Boundary terms in a cluster bound for the periodic Anderson model on the chain at n = 1

Spin-½ electrons move on an infinite one-dimensional lattice. Each site i also has a second orbital, labelled i′. The bonds are j–(j+1). Each site has two bonds.

  H = −Σ_bonds t T_ij + Σ_sites [U₂ d_i′ − v T_ii′],

with T_ij = Σ_σ (c†_iσ c_jσ + h.c.), n_i = n_i↑ + n_i↓ and d_i = n_i↑ n_i↓. Here t = 1, U₂ = 4 and v = 2. There is n = 1 electron per site, and e is the ground-state energy per site.

Take 3 consecutive sites, numbered 1 to 3. Which equalities between the means of equivalent operators raise its lower bound on e most, once the weights of H's own terms are optimized?

Bounds are rounded outwards (lower ones down, upper ones up). Gaps and percentages come from the printed numbers.

Averaging a ground state over the lattice's symmetries keeps its energy and gives equivalent terms equal means. So if a cluster operator h has the same total coefficient, for each type of term, as one cell of H − μ Σ (n_i + n_i′), then e − μ = ⟨h⟩, which is at least the lowest level λ of h over all sectors of particle number and Sᶻ. Each bound has its own best μ, and a cluster's means refer to a mixture of the lowest states of h with the right density. The cluster has the bonds 12 23. Equal weights give
  h = −(2/3)(T_11′ + T_22′ + T_33′) − 0.5(T_12 + T_23) + (4/3)(d_1′ + d_2′ + d_3′) − μ[(1/3)(n_1 + n_1′ + n_2 + n_2′ + n_3 + n_3′)],
and e ≥ −2.8375 at μ ≈ −1.65. The largest sector has 400 states. Some of the means that should agree are (uncertified)
  T_11′ 0.908, T_22′ 0.864;
  n_1 0.635, n_2 0.769;
  n_1′ 0.357, n_2′ 0.246.
The optimized weights, at μ = −1.88, round to
  h = −1.69(T_11′ + T_33′)/2 − 0.31 T_22′ − (T_12 + T_23)/2 + 2.93(d_1′ + d_3′)/2 + 1.07 d_2′ + 1.37(n_1 + n_3)/2 + 0.51 n_2 + 1.95(n_1′ + n_3′)/2 − 0.07 n_2′.
With 0, 1, 2, … electrons the lowest levels are about 0.00, −0.48, −0.928, −0.934, −0.928, −0.84, −0.26, 0.73, 1.92, 3.86, 5.92, 8.71, 11.52. The proved minimum gives e ≥ −0.9338 − 1.88 = −2.8138. A separate certificate, not shown, has less rounded coefficients, and its own minimum over all particle numbers gives −2.8122.

Upper bounds come from trial states. Uncorrelated sites, filled at random so as to minimize just the on-site terms, have energy −2. A Hartree–Fock state in a doubled cell (local spins up to 0.03 per orbital, hardly any net spin) gives e ≤ −2.6533. Matrix-product states of bond dimension 16, 40 and 100 give e ≤ −2.6745, −2.6851 and −2.6867. A gap is the distance from a lower bound to −2.6867, relative to the energy −2 + 2.6867 = 0.6867 gained over the uncorrelated sites.

If operators F and G are equivalent in the lattice, a multiple of F − G may be added to h, and the best one forces ⟨F⟩ = ⟨G⟩. Below, operators are averaged over the permutations generated by (1 3). We write X_ij = Σ_σ (c†_iσ c_jσ + h.c.) n_i,−σ, Y_ij = Σ_σ (c†_iσ c_jσ + h.c.)(n_i,−σ − n_j,−σ)² and R_kij = c†_k↑ c†_k↓ (c_i↓ c_j↑ + c_j↓ c_i↑) + h.c. For the five types of operator whose means disagree most, among simple ones on up to three orbitals, imposing just the most violated relation gives
  T_12′ − T_1′2, with mean 0.121: e ≥ −2.7705;
  Y_22′ − Y_11′, with mean 0.117: e ≥ −2.7952;
  X_22′ − X_11′, with mean 0.100: e ≥ −2.7949;
  n_2 T_12′ − n_1 T_1′2, with mean 0.091: e ≥ −2.7895;
  Y_12′ − Y_1′2, with mean 0.069: e ≥ −2.7988.
Each step below makes such trials and keeps the best, reoptimizing all coefficients.
step | F | G | ⟨F⟩, ⟨G⟩ before | both after | lower bound | its rise as a share of the starting gap
1 | T_12′ | T_1′2 | 0.672, 0.551 | 0.632 | −2.7705 | 33%
2 | d_2 | d_1 | 0.116, 0.086 | 0.114 | −2.7683 | 1.8%
3 | R_1′12 | R_2′12 | 0.098, 0.091 | 0.092 | −2.7676 | 0.6%
4 | R_212′ | R_11′2 | 0.246, 0.239 | 0.244 | −2.7672 | 0.3%
5 | Y_22′ | Y_11′ | 0.377, 0.364 | 0.377 | −2.7671 | 0.1%

Optimizing the weights of H's terms imposes 4 relations and gives −2.8122. Whole families (on any orbitals, primed or not), with S_i the spin at i, P_ij = c†_i↑ c†_i↓ c_j↓ c_j↑ + h.c. and S_ij = ½ c†_i σ c_j + h.c. (σ being the Pauli matrices), add to that:
family | more relations | lower bound | share of that gap closed
+ T_ij | 1 | −2.7705 | 33%
+ S_k·S_ij | 6 | −2.7835 | 23%
+ n_k T_ij | 6 | −2.7839 | 23%
+ X_ij | 6 | −2.7894 | 18%
+ Y_ij | 2 | −2.7899 | 18%
+ R_kij | 6 | −2.7914 | 17%
+ S_i·S_j | 2 | −2.7927 | 16%
+ d_k T_ij | 6 | −2.7930 | 15%
+ n_k S_i·S_j | 6 | −2.7976 | 12%
+ n_i d_j | 6 | −2.7985 | 11%
+ n_k n_i n_j | 2 | −2.8007 | 9.2%
+ n_i n_j | 2 | −2.8026 | 7.6%
+ d_i | 1 | −2.8061 | 4.9%
+ P_ij | 2 | −2.8099 | 1.8%
+ the families on up to two orbitals together | 24 | −2.7673 | 36%
+ the families on up to three orbitals together | 62 | −2.7671 | 36%
The first eight families' largest mismatches at the optimized weights are T_12′ 0.672 against T_1′2 0.551; S_2·S_11′ −0.116 against S_1·S_22′ −0.156; n_2 T_12′ 0.239 against n_1 T_1′2 0.148; X_22′ 0.319 against X_11′ 0.219; Y_22′ 0.393 against Y_11′ 0.276; R_122′ 0.178 against R_211′ 0.139; S_1·S_1′ −0.050 against S_2·S_2′ −0.083; d_2 T_11′ 0.057 against d_1 T_22′ 0.023.
The families d_i d_j and d_k S_i·S_j, with eight relations in all, gain next to nothing alone and have no row. The last row took 0.6 s from a warm start, and the five chosen relations reach 100% of its gain over their starting point.

The gap 0.0804 of the best bound splits among the terms of H by the difference of their uncertified means:
term | coefficient per site | mean in the bound | in the best trial state | part of the gap
d_i′ | 4 | 0.0084 | 0.0094 | 0.004
T_ii′ | −2 | 0.9079 | 0.9094 | −0.003
T_ij | −1 | 0.9847 | 0.9056 | 0.079

Result: −2.7671 ≤ e ≤ −2.6867, a gap of 12%. The lower bound comes from step 5, by a separate certificate that is not shown. The best mean-field energy found, −2.6533, is too high by 0.0334 to 0.1138.